Weighted cluster bounds for the Kondo lattice model on a two-dimensional net with triangles, four-rings and three sites per cell at n = 1

Spin-½ electrons move on an infinite two-dimensional lattice with sites A, B and C in each cell. Each site i also has a localized spin ½, labelled i′. Each cell's bonds, with the far end's cell offset in brackets, are of four types:
  α: A–B, A–B(1,0)
  β: B–C, B–C(1,1)
  γ: A–A(1,1)
  δ: B–B(1,1)
Coordination numbers are 4 for A, 6 for B, and 2 for C.

  H = −Σ_bonds t T_ij + Σ_sites J_K S_i·S_i′,

with T_ij = Σ_σ (c†_iσ c_jσ + h.c.), n_i = n_i↑ + n_i↓ and S_i the spin at i. Here t = 1 and J_K = 2. There is n = 1 electron per site, and e is the ground-state energy per site. How well do clusters of 2 to 5 sites, and stars, bound e from below?

Bounds are rounded outwards (lower ones down, upper ones up), and levels are rounded down unless marked “about”. Unless stated otherwise, gaps and percentages come from the printed numbers.

Single bonds. Sharing each site's terms equally among its bonds writes H as a sum of two-site operators h.
  α, 2 per cell (1 = A, 2 = B): h = −T_12 + 0.5 S_1·S_1′ + (1/3) S_2·S_2′. With N = 0 to 4 electrons the lowest levels are 0, −1.2314, −2.0405, −1.2314 and 0.
  β, 2 per cell (1 = B, 2 = C): h = −T_12 + (1/3) S_1·S_1′ + S_2·S_2′. The levels are 0, −1.4528, −2.1182, −1.4528 and 0.
  γ, 1 per cell (1 = A, 2 = A): h = −T_12 + 0.5(S_1·S_1′ + S_2·S_2′). The levels are 0, −0.125 − 0.25√21 ≥ −1.2707, −2.0610, −0.125 − 0.25√21 ≥ −1.2707 and 0.
  δ, 1 per cell (1 = B, 2 = B): h = −T_12 + (1/3)(S_1·S_1′ + S_2·S_2′). The levels are 0, −1/12 − (1/6)√43 ≥ −1.1763, −2.0248, −1/12 − (1/6)√43 ≥ −1.1763 and 0.
The minima add, so e ≥ [2 × (−2.0405) + 2 × (−2.1182) − 2.061 − 2.0248]/3 = −4.1344.

Stars. Give each site its own terms and half of each of its bonds. Its neighbours then enter through a single orbital 2, with hopping ½√(Σt²).
  A: Σt² = 4 × 1², so h = −T_12 + 2 S_1·S_1′, with lowest levels 0, −2, −2.3074, −2 and 0 for N = 0 to 4.
  B: Σt² = 6 × 1², so h = −√1.5 T_12 + 2 S_1·S_1′, with lowest levels 0, −0.75 − 0.25√33 ≥ −2.1862, −2.6825, −0.75 − 0.25√33 ≥ −2.1862 and 0 for N = 0 to 4.
  C: Σt² = 2 × 1², so h = −√0.5 T_12 + 2 S_1·S_1′, with lowest levels 0, −0.75 − 0.25√17 ≥ −1.7808, −1.8944, −0.75 − 0.25√17 ≥ −1.7808 and 0 for N = 0 to 4.
So e ≥ [−2.3074 − 2.6825 − 1.8944]/3 ≥ −2.2948.

Upper bounds come from trial states. Uncorrelated sites, filled at random so as to minimize just the on-site terms, have energy −1.5. A Fermi sea among frozen local spins (a net spin of 0.03 per site) gives e ≤ −1.7194. Separate strips holding 5/6 of the bonds, in matrix-product states of bond dimension 120, give e ≤ −2.0319. A gap is the distance from a lower bound to −2.0319, relative to the energy −1.5 + 2.0319 = 0.5319 gained over the uncorrelated sites.

Anderson's clusters. Averaging a ground state over the lattice's symmetries keeps its energy and gives equivalent terms equal means. So if a cluster operator h has the same total coefficient, for each type of term, as one cell of H − μ Σ n_i, then 3e − 3μ = ⟨h⟩, which is at least the lowest level λ of h over all sectors of particle number and Sᶻ. Each bound has its own best μ, and a cluster's means refer to a mixture of the lowest states of h with the right density. Several clusters (I, II, …) may share h, and then their λ add. In equal sharing, each of them counts once for every symmetric copy that it has per cell. The table gives the lower bound on e when each total is shared equally, and when the shares are optimized. Sites are named by position, so B10 is site B of cell (1,0).
row | sites | shape | bonds | largest sector | equal weights | optimized | gap | seconds
(a) | B00 B11 C11; A00 B00 A11 | triangle; path | 2β 1δ; 1α 1γ | 56 | −3.1562 | −2.9939 | 181% | 0.2
(b) | A00 B00 B11 C11; A00 B00 A11 B11 | triangle, one dangling site; 4-ring | 1α 2β 1δ; 2α 1γ 1δ | 346 | −2.8048 | −2.6377 | 114% | 1
(c) | A00 B00 B11 C11; A00 A11 B11 A22 | triangle, one dangling site; star | 1α 2β 1δ; 1α 2γ | 346 | −2.8899 | −2.6507 | 116% | 1
(d) | A00 B00 A11 B11 C11 | triangle, 4-ring | 2α 2β 1γ 1δ | 2252 | −2.5305 | −2.5305 | 94% | 0.5
No row reaches the star bound.

Number the sites as listed, from 1. Row (a) has bonds β 13 23, δ 12 in I and α 12, γ 13 in II. Its optimized weights, at μ = −0.16, round to
  h on I = −2(T_13 + T_23)/2 − T_12 + 1.33(S_1·S_1′ + S_2·S_2′)/2 + 2 S_3·S_3′ − 0.21(n_1 + n_2)/2 + 0.16 n_3.
  h on II = −2 T_12 − T_13 + 2 S_1·S_1′ + 0.67 S_2·S_2′ + 0.17 n_1 − 0.01 n_3 + 0.37 n_2.
With 0, 1, 2, … electrons the lowest levels are about 0.00, −2.68, −4.300, −4.299, −3.63, −2.37, −0.10 on I; 0.00, −2.91, −4.204, −4.202, −4.09, −2.28, 1.06 on II. The proved minima give e ≥ [−4.3002 − 4.2039 − 0.16 × 3]/3 = −2.9947. A separate certificate, not shown, has less rounded coefficients, and its own minima over all particle numbers give −2.9939.

Row (b) has bonds α 12, β 24 34, δ 23 in I and α 12 34, γ 13, δ 24 in II. In its certificate, at μ = 0.16, h is the sum over rows of the coefficient times the average of the operators.
operators | equal share | mean at equal shares (uncertified) | optimized coefficient, rounded
T_ij on α bonds, total −2:
  I: T_12 | 1/2 | 1.49 | −0.53
  II: T_12, T_34 | 1/2 | 0.61 | −1.47
T_ij on β bonds, total −2:
  I: T_24 | 1/2 | 0.70 | −1.25
  I: T_34 | 1/2 | 1.10 | −0.75
T_ij on δ bonds, total −1:
  I: T_23 | 2/3 | 0.65 | −0.58
  II: T_24 | 1/3 | 0.70 | −0.42
S_i·S_i′ on A, total 2:
  I: S_1·S_1′ | 1/2 | −0.31 | 0.11
  II: S_1·S_1′, S_3·S_3′ | 1/2 | −0.17 | 1.89
S_i·S_i′ on B, total 2:
  I: S_2·S_2′ | 1/3 | −0.22 | 1.44
  I: S_3·S_3′ | 1/3 | −0.44 | 0
  II: S_2·S_2′, S_4·S_4′ | 1/3 | −0.57 | 0.56
n_i on A, total −0.16:
  I: n_1 | 1/2 | 1.12 | 0.12
  II: n_1, n_3 | 1/2 | 1.00 | −0.28
n_i on B, total −0.16:
  I: n_2 | 1/3 | 0.97 | −0.03
  I: n_3 | 1/3 | 0.94 | −0.19
  II: n_2, n_4 | 1/3 | 1.00 | 0.06
The terms that leave no choice add 2 S_4·S_4′ − 0.16 n_4 on I; −T_13 on II.
The levels are about 0.00, −2.79, −4.34, −4.465, −4.469, −4.443, −4.10, −2.80, −0.52 on I; 0.00, −2.02, −3.36, −3.73, −3.933, −3.74, −3.43, −2.25, −0.44 on II. The proved minima give e ≥ [−4.4690 − 3.9329 + 0.16 × 3]/3 ≥ −2.6407. A separate certificate with less rounded coefficients gives −2.6377. Equal weights let ⟨T_12⟩ in I exceed ⟨T_12⟩ in II by 0.88, and the optimum brings both to about 1.07.

Reweighting (b) gains 0.1671, or 22% of its gap at equal weights. By the unrounded bounds of separate runs, reweighting only T_ij gives 42% of that gain, only S_i·S_i′ gives 36% and only n_i gives 5%. Reweighting all but T_ij gives 48%, all but S_i·S_i′ gives 43% and all but n_i gives 88%.

The gap 0.6058 of (b) splits among the terms of H by the difference of their uncertified means:
term | coefficient per site | mean in the bound | in the best trial state | part of the gap
T_ij on α bonds | −2/3 | 1.066 | 0.273 | 0.529
T_ij on β bonds | −2/3 | 0.937 | 0.626 | 0.207
T_ij on γ bonds | −1/3 | 0.947 | 0.627 | 0.107
T_ij on δ bonds | −1/3 | 0.700 | 0.512 | 0.063
S_i·S_i′ on A | 2/3 | −0.375 | −0.538 | −0.109
S_i·S_i′ on B | 2/3 | −0.322 | −0.445 | −0.082
S_i·S_i′ on C | 2/3 | −0.432 | −0.595 | −0.109

Result: −2.2948 ≤ e ≤ −2.0319, a gap of 49%. The lower bound comes from the stars, as worked above. The best mean-field energy found, −1.7194, is too high by 0.3125 to 0.5754.